The mixture A₅B₄C₃ in a two-dimensional trap, with Coulomb forces

Five bosons A of mass 3, four bosons B of mass 6 and three bosons C of mass 2 move in ℝ², each with p²/2m + ½mx² (ħ = ω = 1). A pair at distance r has V = 0.25/r for AA, V = 0.25/r for AB, V = 0.25/r for AC, V = 0.25/r for BB, V = 0.25/r for BC and V = 0.25/r for CC. E is the ground-state energy.

Bounds, including those on the pairs' levels, are rounded outwards (lower ones down, upper ones up). The gap and its percentage come from the printed numbers.

The total mass is 15 + 24 + 6 = 45. Post's identity makes H − 1 a sum of pair terms ½wp² + ½kr² + V, with k = mm′/45 and w = (m + m′)²/(45mm′). Bazley's projection certifies their levels.
pair | number | k | w | √(wk) | first order | level ≥
AA | 10 | 1/5 | 4/45 | 0.1333 | 0.1333 + 0.5427 | 0.4605
AB | 20 | 2/5 | 1/10 | 0.2000 | 0.2000 + 0.6267 | 0.6059
AC | 15 | 2/15 | 5/54 | 0.1111 | 0.1111 + 0.4854 | 0.3979
BB | 6 | 4/5 | 4/45 | 0.2667 | 0.2667 + 0.7675 | 0.7750
BC | 12 | 4/15 | 16/135 | 0.1778 | 0.1778 + 0.5427 | 0.5317
CC | 3 | 4/45 | 4/45 | 0.08889 | 0.0889 + 0.4431 | 0.3409
So E ≥ 1 + 10 × 0.4605 + 20 × 0.6059 + 15 × 0.3979 + 6 × 0.7750 + 12 × 0.5317 + 3 × 0.3409 = 35.7446.

The internal kinetic energy of A₅, B₄ and C₃ can be reshared, since any normalized mix of pᵢ − P/N, pⱼ − P′/N′ and two species' relative momentum is conjugate to r, with P and P′ their total momenta. A share s from N bosons of total mass M gives like pairs w = 4s/M, and n unlike pairs √w = Σ√(s(N − 1)²/Mn) + √((M + M′)²/45MM′n). A gives 0.34 (was 1/3) to AA, 0.52 (was 8/15) to AB and 0.14 (was 2/15) to AC; B gives 0.34 (was 1/3) to AB, 0.53 (was 8/15) to BB and 0.13 (was 2/15) to BC; C gives 0.34 (was 1/3) to AC, 0.52 (was 8/15) to BC and 0.14 (was 2/15) to CC (1.2 s to optimize).
pair | w, rounded down | √(wk) | first order | level ≥
AA | 0.34 × 4/15 ≥ 0.090666 | 0.1347 | 0.1347 + 0.5400 | 0.4616
AB | [√(0.52 × 4/75) + √(0.34 × 3/160) + √(169/36000)]² ≥ 0.099157 | 0.1992 | 0.1992 + 0.6280 | 0.6052
AC | [√(0.14 × 16/225) + √(0.34 × 2/45) + √(49/6750)]² ≥ 0.094806 | 0.1124 | 0.1124 + 0.4825 | 0.3990
BB | 0.53 × 1/6 ≥ 0.088333 | 0.2658 | 0.2658 + 0.7687 | 0.7743
BC | [√(0.13 × 1/32) + √(0.52 × 1/18) + √(5/432)]² ≥ 0.11647 | 0.1762 | 0.1762 + 0.5451 | 0.5305
CC | 0.14 × 2/3 ≥ 0.093333 | 0.09108 | 0.0911 + 0.4377 | 0.3427
Now E ≥ 1 + 10 × 0.4616 + 20 × 0.6052 + 15 × 0.3990 + 6 × 0.7743 + 12 × 0.5305 + 3 × 0.3427 = 35.7449.

From above take exp(−½Σar²), with a = 0.059 for AA, 0.18 for AB, 0.032 for AC, 0.33 for BB, 0.13 for BC and 0.0089 for CC. A pair has ⟨r²⟩ = R and ⟨1/r⟩ = √(π/R), where R is its resistance in a network of conductances a. Modes within A have stiffness 5 × 0.059 + 4 × 0.18 + 3 × 0.032 = 1.111, within B have stiffness 5 × 0.18 + 4 × 0.33 + 3 × 0.13 = 2.61 and within C have stiffness 5 × 0.032 + 4 × 0.13 + 3 × 0.0089 = 0.7067. Energies are rounded up.
pair | R | (1/2)a(1/m + 1/m′) | (1/2)kR | ⟨V⟩ | all such pairs
AA | 2/1.111 ≈ 1.8002 | 0.0197 | 0.1801 | 0.3303 | 5.3010
AB | (4/5)/1.111 + (3/4)/2.61 + 1/3.96706 ≈ 1.259504 | 0.0450 | 0.2520 | 0.3949 | 13.8380
AC | (4/5)/1.111 + (2/3)/0.7067 + 1/1.56837 ≈ 2.30103 | 0.0134 | 0.1535 | 0.2922 | 6.8865
BB | 2/2.61 ≈ 0.7663 | 0.0550 | 0.3066 | 0.5062 | 5.2068
BC | (3/4)/2.61 + (2/3)/0.7067 + 1/1.984 ≈ 1.735 | 0.0434 | 0.2314 | 0.3365 | 7.3356
CC | 2/0.7067 ≈ 2.830 | 0.0045 | 0.1258 | 0.2635 | 1.1814
With the centre of mass, E ≤ 40.7493.

So 35.7449 ≤ E ≤ 40.7493. The gap 5.0044 is 21% of the trial state's Σ|⟨V⟩| = 23.4, and resharing gained little. Gaussians of the unrounded widths overshoot the reshared levels by totals of 0.7398 for AA, 1.6213 for AB, 1.0095 for AC, 0.5768 for BB, 0.8516 for BC and 0.1893 for CC, leaving 0.0161 for the trial state's extra kinetic energy and rounding.

Scaling every V gives:
V for AB | A's share to AB | Post | reshared | upper
0.05/r | 0.55 | 18.546 | 18.550 | 18.982
1/r | 0.54 | 74.752 | 74.752 | 96.244